Spin conditions in density-matrix bounds: [1.1.1]propellane (C₅H₆) with C1–H1 at 2.2 Å, (6e, 6o)

The model geometry is D3h, with these bond lengths in Å: C1–C2, C1–C4, C2–C3, C2–C5, C3–C4, C4–C5 1.51; C2–C4 1.60; C1–H1, C1–H2, C3–H3, C3–H4, C5–H5, C5–H6 1.08. Angle: H1–C1–C2 118°. Dihedrals: C1–C2–C4–C3 −120°, H1–C1–C2–C4 about −109°. From there C1–H1 is set to 2.2 Å, the pieces moving rigidly. H is the Coulomb Hamiltonian of 6 electrons in the 6 natural orbitals of a CASSCF/6-31G solution, averaged equally over ³A″ and ¹A′, with 15 inner orbitals (12 a′, 3 a″) kept full. This finite model is defined by its integrals in double precision, and its lower bounds say nothing about the continuum.

Orbitals (Cs labels; main atomic weights; outer means beyond the valence shells):
1 (a′): σ(C4–C5, C2–C5); C2/C4 2p 44%, C5 2p 31%
2 (a″): mixed; C5 2p 48%, C2/C4 2p 29%
3 (a′): mixed; C2/C4 2p 69%, C2/C4 2s 29%
4 (a″): mixed; C2/C4 2p 70%, C5 2p 9%
5 (a′): σ*(C4–C5, C2–C5); C2/C4 2p 35%, C5 2p 29%, C5 2s 23%
6 (a′): outer C2/C4 p

The determinant Φ with occupations |221100⟩ and unpaired spins up lies at −192.2526 hartree. E is H's lowest triplet eigenvalue, in millihartree (mEh) from there, and −E will be called the correlation energy. How much does each way of imposing the spin tighten the lower bound, and can the bounds order the triplet and the singlet of this H?

Energy bounds are rounded outwards (lower ones down, upper ones up). The gaps and percentages that follow come from the printed numbers, and are rounded up where marked ≤.

⟨H⟩ is linear in the one- and two-electron density matrices (the moments), so its minimum under conditions that every state obeys is a lower bound, here certified in interval arithmetic. The minimizing moments are called the optimum. With annihilators a, occupations n = a†a and their total N, ⟨B†B⟩ ≥ 0 for any linear combination B of monomials aa (D), a†a† (Q) or a†a (G). For aaa (T1) or a†aa (T2), the three-electron terms cancel in ⟨B†B + BB†⟩ ≥ 0. T2′ is ⟨B†B + CC†⟩ ≥ 0, where C is of type a†aa and B adds single annihilators to it.

Full CI (96 ³A″ functions) gives a state Ψ with the leading weights |221100⟩ 0.988, |021120⟩ 0.0031, |211200⟩ 0.0028, |220101⟩ 0.0012, |111210⟩ 0.00092, |201120⟩ 0.00072 and occupations 1.991, 1.992, 1.000, 1.003, 0.011, 0.003. Ψ proves E ≤ −17.461 and is numerically exact, so a lower bound's gap to that is its own slack. The lowest singlet (¹A′, led by |222000⟩ 0.929, |220200⟩ 0.055) is at most −177.305, the lowest quintet (⁵A′, led by |211110⟩ 0.954, |211101⟩ 0.037) is at most 685.6 and the lowest septet (⁷A′, led by |111111⟩ 1.00) is at most 1592.9.

With only ⟨X(N − 6)⟩ = 0, for X = 1 or a†a, every spin is admitted, so the singlet caps the bound at −177.305. ⟨X(S_z − 1)⟩ = 0 admits every S ≥ 1. ⟨S²⟩ = 2 on spin-averaged moments admits mixtures, such as 2/3 singlet and 1/3 quintet (2/3×0 + 1/3×6 = 2). Those trial states give 2/3×(−177.305) + 1/3×685.6 ≈ 110.3, which is above E, so this mixture does no harm. One can also fix ⟨S²⟩ together with any S_z of the triplet. In the top component, S_z = 1, which is Ψ's and has 4 ↑ and 2 ↓ electrons, ⟨S₋S₊⟩ = 2 − 1×2 = 0, so ⟨XS₊⟩ = 0 as well.

Lower bounds on E, with gaps over the correlation energy:
imposed | moments | DQG | DQG+T1 | DQG+T1+T2′ | seconds | ⟨S²⟩ at DQG
no spin | 204 | −181.5 (939%) | −178.5 (922%) | −177.4 (916%) | 0.06/0.1/0.6 | 0.00
S², averaged | 204 | −22.84 (31%) | −18.850 (8.0%) | −17.858 (2.3%) | 0.05/0.1/0.5 | 2.00
S_z = 1 alone | 500 | −18.207 (4.3%) | −17.526 (0.37%) | −17.463 (≤ 0.012%) | 0.2/0.4/2.5 | 2.00
S², S_z = 0 | 500 | −22.70 (30%) | −18.614 (6.6%) | −17.715 (1.5%) | 0.2/0.4/2.3 | 2.00
S², S_z = 1, S₊ | 500 | −18.126 (3.8%) | −17.522 (0.35%) | −17.463 (≤ 0.012%) | 0.2/0.4/2.6 | 2.00

The top component closes 88% of the averaged DQG gap.

Even in the top component, the DQG optimum violates T1, for example on orbitals 1 [σ(C4–C5, C2–C5)], 5 [σ*(C4–C5, C2–C5)] and 6 [outer C2/C4 p]. For B = a₆↑a₅↑a₁↓ (braces are anticommutators), {B†, B} = n₁↓n₅↑n₆↑ + (1−n₁↓)(1−n₅↑)(1−n₆↑) = 1 − n₁↓ − n₅↑ − n₆↑ + n₁↓n₅↑ + n₁↓n₆↑ + n₅↑n₆↑ has the mean 0.0005 in Ψ, but −0.0006 in that optimum. Alone, this inequality gives E ≥ −18.105, closing 3.2% of the gap.

There too, the DQG optimum violates T2, for example on orbitals 5 [σ*(C4–C5, C2–C5)] and 6 [outer C2/C4 p]. For B = a†₅↓a₆↑a₅↑, {B†, B} = n₅↑(1−n₅↓)n₆↑ + (1−n₅↑)n₅↓(1−n₆↑) = n₅↓ − n₅↑n₅↓ + n₅↑n₆↑ − n₅↓n₆↑ has the mean 0.0005 in Ψ, but −0.0005 in that optimum. Alone, this inequality gives E ≥ −18.105, closing 3.2% of the gap.

With averaged moments, the DQG optimum violates T1, for example on orbitals 1 [σ(C4–C5, C2–C5)], 3 [mixed] and 5 [σ*(C4–C5, C2–C5)]. Take B₁ = a₅↓a₃↑a₁↑ and B₂ = a₅↑a₃↓a₁↑.
rounded mean of | averaged Ψ | DQG
{B₁†, B₁} = n₁↑n₃↑n₅↓ + (1−n₁↑)(1−n₃↑)(1−n₅↓) = 1 − n₁↑ − n₃↑ − n₅↓ + n₁↑n₃↑ + n₁↑n₅↓ + n₃↑n₅↓ | 0.0016 | 0.0013
{B₂†, B₂} = n₁↑n₃↓n₅↑ + (1−n₁↑)(1−n₃↓)(1−n₅↑) | 0.0014 | −0.0003
{B₁†, B₂} = [n₁↑ + (1−n₁↑)]a†₃↑a†₅↓a₅↑a₃↓ = a†₃↑a†₅↓a₅↑a₃↓ | 0.0000 | 0.0015
The last column's −0.0003 for B₂ is already impossible, and the cross term makes it worse. For B = B₁ − B₂, ⟨B†B + BB†⟩ = 0.0013 − 0.0003 − 2×0.0015 = −0.0020, against 0.0030 in the averaged Ψ.

The singlet is bounded with averaged moments and ⟨S²⟩ = 0. With the top component's bounds and the two trial energies, that encloses its height above the triplet.
conditions | singlet ≥ | at least | at most
DQG | −180.97 | −180.97 − (−17.461) = −163.509 | −177.305 − (−18.126) = −159.179
DQG+T1 | −178.310 | −178.310 − (−17.461) = −160.849 | −177.305 − (−17.522) = −159.783
DQG+T1+T2′ | −177.371 | −177.371 − (−17.461) = −159.910 | −177.305 − (−17.463) = −159.842
DQG proves that the singlet is the lower of the two in these orbitals, and the last rung pins the splitting to a width of 0.068, or 0.043% of the trial energies' difference.